The order of levels in a Coulomb potential with a 1/r³ core in three dimensions

(a) A particle in three dimensions has H = −∇² + V with V = 9/r³ − 4/r (ħ²/2m = 1). Let E(n, ℓ) be the level with n radial nodes and angular momentum ℓ ≥ 0. Place E(1, 1) among the nodeless levels E(0, ℓ).
(b) Place E(1, 2) among the nodeless levels E(0, ℓ). The rest is as in (a).

Bounds are rounded outwards (lower ones down, upper ones up). Percentages come from the rounded numbers as printed.

(a) Sector ℓ = 1. Writing ψ = rYf(r), with Y a spherical harmonic, makes f a radial function in 5 dimensions, with ∇²f = f″ + 4f′/r and weight r⁴. Let ξ = P exp(−∫W dr) have one node. States that vanish at ξ's node form a subspace of codimension one, on which Barta's argument works on each side, so E(1, 1) ≥ inf U with U = Hξ/ξ = V + div W − W² + (2WP′ − ∇²P)/P and div W = W′ + 4W/r. W is chosen to cancel the pole, and primes mean d/dr. Take P = r − 11/2 and W = 5/9 − 19/(18r). Then
  2WP′ − ∇²P = 10/9 − 55/(9r) = (10/(9r))(r − 11/2)
  V + div W − W² = −25/81 − 49/(81r) − 1387/(324r²) + 9/r³
  U = −25/81 + 41/(81r) − 1387/(324r²) + 9/r³
  r³(U + 31/100) = 11r³/8100 + 41r²/81 − 1387r/324 + 9 = (11/8100)r(r − 4)² + (349/675)(r − 25/6)² + 49r/8100 + 23/972 ≥ 0
so E(1, 1) ≥ −31/100 = −0.31.

Take φ = r² e^(−2r/3) and the orthogonal χ = (r − 27/4)φ. Matrix elements are taken as (g, Hh) = ∫(g′h′ + Vgh). Averaging over the normalized φ², ⟨rⁿ⁺¹⟩/⟨rⁿ⟩ = 3(n + 9)/4, so ⟨1/r³⟩ = 4/567, ⟨1/r²⟩ = 2/63, ⟨1/r⟩ = 1/6, ⟨r⟩ = 27/4 and ⟨r²⟩ = 405/8. Then
  (φ, Hφ) = ⟨4/9 − 20/(3r) + 4/r² + 9/r³⟩ = 4/9 − 10/9 + 8/63 + 4/63 = −10/21
  (φ, Hχ) = ⟨4r/9 − 31/3 + 51/r − 18/r² − 243/(4r³)⟩ = 3 − 31/3 + 17/2 − 4/7 − 3/7 = 1/6
  (χ, Hχ) = ⟨4r²/9 − 14r + 513/4 − 1503/(4r) + 243/(4r²) + 6561/(16r³)⟩ = 45/2 − 189/2 + 513/4 − 501/8 + 27/14 + 81/28 = −87/56
  ‖χ‖² = ⟨r² − 27r/2 + 729/16⟩ = 405/8 − 729/8 + 729/16 = 81/16
The Ritz values solve (E + 10/21)(E + 58/189) = 4/729, so E(0, 1) ≤ −74/189 − √((16/189)² + 4/729) < −0.504 and E(1, 1) ≤ −74/189 + √((16/189)² + 4/729) < −0.279.

Sector ℓ = 2, where ψ = r²f(r) times a harmonic and the weight is r⁶. Take f = φ = r e^(−2r/3), so that f′/φ = 1/r − 2/3. Averaging over the normalized φ², ⟨rⁿ⁺¹⟩/⟨rⁿ⟩ = 3(n + 9)/4, so ⟨1/r³⟩ = 4/567, ⟨1/r²⟩ = 2/63 and ⟨1/r⟩ = 1/6. Then
  kinetic = ⟨4/9 − 4/(3r) + 1/r²⟩ = 4/9 − 2/9 + 2/63 = 16/63
  potential = ⟨−4/r + 9/r³⟩ = −2/3 + 4/63 = −38/63
and E(0, 2) ≤ 16/63 − 38/63 = −22/63 < −0.349.

Sector ℓ = 3, where ψ = r³f(r) times a harmonic and the weight is r⁸. Here H ≥ inf U with U = V + div W − W² and div W = W′ + 8W/r. For W = 1/2,
  div W = 4/r and W² = 1/4
  U = 9/r³ − 1/4
  r³(U + 1/4) = 9 ≥ 0
so E(0, 3) ≥ −1/4 = −0.25.

So E(0, 2) < E(1, 1) < E(0, 3), with −0.310 ≤ E(1, 1) ≤ −0.279, a width of 13% of its numerical height above E(0, 1). Numerically (uncertified), E(1, 1) ≈ −0.2810, E(0, 1) ≈ −0.5135, E(0, 2) ≈ −0.3499 and E(0, 3) ≈ −0.2287.

(b) Sector ℓ = 2. Writing ψ = r²Yf(r), with Y a spherical harmonic, makes f a radial function in 7 dimensions, with ∇²f = f″ + 6f′/r and weight r⁶. The Kratzer potential V₀ = 11/(4r²) − 21/(5r) has levels eₙ = −441/(25(2n + 7)²). Since
  r³(V − V₀ + 1/500) = r³/500 + r²/5 − 11r/4 + 9 = (1/500)r(r − 7)² + (57/250)(r − 356/57)² + 757/7125 ≥ 0
min–max gives E(1, 2) ≥ −49/225 − 1/500 = −989/4500.

Take φ = r e^(−r/2) and the orthogonal χ = (r − 9)φ. Averaging over the normalized φ², ⟨rⁿ⁺¹⟩/⟨rⁿ⟩ = n + 9, so ⟨1/r³⟩ = 1/336, ⟨1/r²⟩ = 1/56, ⟨1/r⟩ = 1/8, ⟨r⟩ = 9 and ⟨r²⟩ = 90. Then
  (φ, Hφ) = ⟨1/4 − 5/r + 1/r² + 9/r³⟩ = 1/4 − 5/8 + 1/56 + 3/112 = −37/112
  (φ, Hχ) = ⟨r/4 − 31/4 + 47/r − 81/r³⟩ = 9/4 − 31/4 + 47/8 − 27/112 = 15/112
  (χ, Hχ) = ⟨r²/4 − 21r/2 + 493/4 − 432/r − 81/r² + 729/r³⟩ = 45/2 − 189/2 + 493/4 − 54 − 81/56 + 243/112 = −227/112
  ‖χ‖² = ⟨r² − 18r + 81⟩ = 90 − 162 + 81 = 9
The Ritz values solve (E + 37/112)(E + 227/1008) = 25/12544, so E(0, 2) ≤ −5/18 − √((53/1008)² + 25/12544) < −0.3467 and E(1, 2) ≤ −5/18 + √((53/1008)² + 25/12544) < −0.2088.

Sector ℓ = 3, where ψ = r³f(r) times a harmonic and the weight is r⁸. Take f = φ = √r·e^(−r/2), so that f′/φ = 1/(2r) − 1/2. Averaging over the normalized φ², ⟨rⁿ⁺¹⟩/⟨rⁿ⟩ = n + 10, so ⟨1/r³⟩ = 1/504, ⟨1/r²⟩ = 1/72 and ⟨1/r⟩ = 1/9. Then
  kinetic = ⟨1/4 − 1/(2r) + 1/(4r²)⟩ = 1/4 − 1/18 + 1/288 = 19/96
  potential = ⟨−4/r + 9/r³⟩ = −4/9 + 1/56 = −215/504
and E(0, 3) ≤ 19/96 − 215/504 = −461/2016 < −0.2286.

Sector ℓ = 4, where ψ = r⁴f(r) times a harmonic and the weight is r¹⁰. Here H ≥ inf U with U = V + div W − W² and div W = W′ + 10W/r. For W = 2/5,
  div W = 4/r and W² = 4/25
  U = 9/r³ − 4/25
  r³(U + 4/25) = 9 ≥ 0
so E(0, 4) ≥ −4/25 = −0.16.

So E(0, 3) < E(1, 2) < E(0, 4), with −0.2198 ≤ E(1, 2) ≤ −0.2088, a width of 7.8% of its numerical height above E(0, 2). Numerically (uncertified), E(1, 2) ≈ −0.20899, E(0, 2) ≈ −0.34992, E(0, 3) ≈ −0.22872 and E(0, 4) ≈ −0.15417.